Bounds on BeLiHe⁷⁺ (line with spacings R and 3R/2, R = 0.8 bohr) carried over from other molecules

Two electrons move in the continuum around fixed nuclei: Li, He and Be lie on a line in that order, with spacings R and 3R/2, where R = 0.8. In atomic units Ĥ = h₁ + h₂ + 1/r₁₂, with h = −∇²/2 − 3/r_Li − 2/r_He − 4/r_Be. Energies omit the nuclear repulsion, 6/0.8 + 8/1.2 + 12/2 ≈ 20.167. The point group is C∞v, of whose rotations about the z axis only multiples of 45° are used to sort the states. How well do certified results for other charges and sizes bound the energy E of its lowest singlet and triplet, with no new integral?

Bounds are rounded outwards (lower ones down, upper ones up), with L/κ and its weighted sum rounded down and the cost of missing charge up. Percentages come from the printed numbers.

Let another molecule have the certified lower bound L, and fit on some of these centres when enlarged κ times. Scaling gives κT − ΣZ/r + 1/r₁₂ ≥ L/κ with its charges Z, where T is the kinetic energy. From a library of solved molecules of comparable charge and size, a linear program picks some, with weights w that use no more repulsion than Ĥ has (Σw ≤ 1), and leave a share t = 1 − Σwκ ≥ 0 of T. If charges totalling z are missing once w is rounded down, they and tT are bounded like a hydrogenic atom, which costs z²/t for singlets and 5z²/(8t) for triplets. Then E is at least Σ wL/κ less that cost. Each row names a molecule, its charges and the centres that it is put on, and κ is the first two centres' distance here over that in the molecule (rounded up if irrational).

singlets of diatomics | L | κ | Z at Li | Z at He | Z at Be | L/κ | w
Li₂⁴⁺ (3, 3) on Li, He | −13.512 | 0.8/1.25 = 0.64 | 3 | 3 | 0 | −21.113 | 0.166
Li₂⁴⁺ (3, 3) on He, Be | −11.539 | 1.2/2 = 0.6 | 0 | 3 | 3 | −19.232 | 0.185
Li₂⁴⁺ (3, 3) on Li, Be | −10.670 | 2/3 = 2/3 | 3 | 0 | 3 | −16.005 | 0.085
B₂⁸⁺ (5, 5) on He, Be | −34.558 | 1.2/1 = 1.2 | 0 | 5 | 5 | −28.799 | 0.188
C₂¹⁰⁺ (6, 6) on Li, Be | −43.354 | 2/1.5 = 4/3 | 6 | 0 | 6 | −32.516 | 0.374
weighted sum |  | 74863/75000 | 2.997 | 1.993 | 3.994 | −25.9983 | 0.998

With z = 0.003 + 0.007 + 0.006 and t = 137/75000, E ≥ −25.9983 − 0.1402 = −26.1385.

singlets of up to three centres | L | κ | Z at Li | Z at He | Z at Be | L/κ | w
LiHe₂⁵⁺ (2, 2, 3) on Li, He, Be | −12.307 | 0.8/1 = 0.8 | 2 | 2 | 3 | −15.384 | 10/37
BeHe₂⁶⁺ (2, 2, 4) on Li, He, Be | −17.982 | 0.8/1 = 0.8 | 2 | 2 | 4 | −22.478 | 4/37
Li₂He⁶⁺ (3, 2, 3) on Li, He, Be | −14.731 | 0.8/1 = 0.8 | 3 | 2 | 3 | −18.414 | 16/37
N₂¹²⁺ (7, 7) on He, Be | −65.942 | 1.2/0.8 = 1.5 | 0 | 7 | 7 | −43.962 | 2/37
ON¹³⁺ (8, 7) on Be, Li | −73.250 | 2/1 = 2 | 7 | 0 | 8 | −36.625 | 5/37
weighted sum |  | 1 | 3 | 2 | 4 | −21.8764 | 1

No charge is missing, so E ≥ −21.8764. From above, the library's best singlet trial function for this shape, that of LiHe₂⁵⁺ (2, 2, 3) on Li, He, Be, with κ = 0.8, has T ≤ 6.410, 1/r₁₂ ≤ 0.780 and Σ1/r ≥ 1.643 at Li, 2.527 at He and 3.718 at Be, so E ≤ 6.410/0.8² + (0.780 − 3·1.643 − 2·2.527 − 4·3.718)/0.8 ≤ −20.078.

triplets of diatomics | L | κ | Z at Li | Z at He | Z at Be | L/κ | w
Li₂⁴⁺ (3, 3) on Li, He | −12.860 | 0.8/1.25 = 0.64 | 3 | 3 | 0 | −20.094 | 0.166
Li₂⁴⁺ (3, 3) on He, Be | −11.508 | 1.2/2 = 0.6 | 0 | 3 | 3 | −19.180 | 0.185
Li₂⁴⁺ (3, 3) on Li, Be | −10.670 | 2/3 = 2/3 | 3 | 0 | 3 | −16.005 | 0.085
B₂⁸⁺ (5, 5) on He, Be | −34.001 | 1.2/1 = 1.2 | 0 | 5 | 5 | −28.335 | 0.188
C₂¹⁰⁺ (6, 6) on Li, Be | −43.352 | 2/1.5 = 4/3 | 6 | 0 | 6 | −32.514 | 0.374
weighted sum |  | 74863/75000 | 2.997 | 1.993 | 3.994 | −25.7316 | 0.998

With z = 0.003 + 0.007 + 0.006 and t = 137/75000, E ≥ −25.7316 − 0.0876 = −25.8192.

triplets of up to three centres | L | κ | Z at Li | Z at He | Z at Be | L/κ | w
BHe₂⁷⁺ (2, 2, 5) on Li, He, Be | −22.799 | 0.8/0.8 = 1 | 2 | 2 | 5 | −22.799 | 0.2
Li₂He⁶⁺ (3, 2, 3) on Li, He, Be | −14.622 | 0.8/1 = 0.8 | 3 | 2 | 3 | −18.278 | 0.5
Li₃⁷⁺ (3, 3, 3) on Li, He, Be | −19.172 | 0.8/0.8 = 1 | 3 | 3 | 3 | −19.172 | 0.2
FB¹²⁺ (9, 5) on Be, Li | −66.272 | 2/1 = 2 | 5 | 0 | 9 | −33.136 | 0.1
weighted sum |  | 1 | 3 | 2 | 4 | −20.8468 | 1

No charge is missing, so E ≥ −20.8468. From above, the library's best triplet trial function for this shape, that of LiHeH⁴⁺ (2, 1, 3) on Li, He, Be, with κ = 0.64, has T ≤ 6.411, 1/r₁₂ ≤ 0.361 and Σ1/r ≥ 2.189 at Li, 1.538 at He and 3.354 at Be, so E ≤ 6.411/0.64² + (0.361 − 3·2.189 − 2·1.538 − 4·3.354)/0.64 ≤ −19.813.

Solving this system directly shows the losses. In brackets is each bound's distance from the direct upper bound, relative to the ionization energy (the ion's ground energy, from a separate trial function, less this level's upper bound: −11.233 + 20.428 = 9.195 for ¹Σ⁺, −11.233 + 20.132 = 8.899 for ³Σ⁺):

spin | direct enclosure | direct, without electron repulsion | carried lower bounds | carried upper bound
singlet | [−20.42912, −20.42800] | −22.468 (22%) | −26.1385 (62%), −21.8764 (16%) | −20.078 (3.8%)
triplet | [−20.132389, −20.132275] | −20.754 (7.0%) | −25.8192 (64%), −20.8468 (8.0%) | −19.813 (3.6%)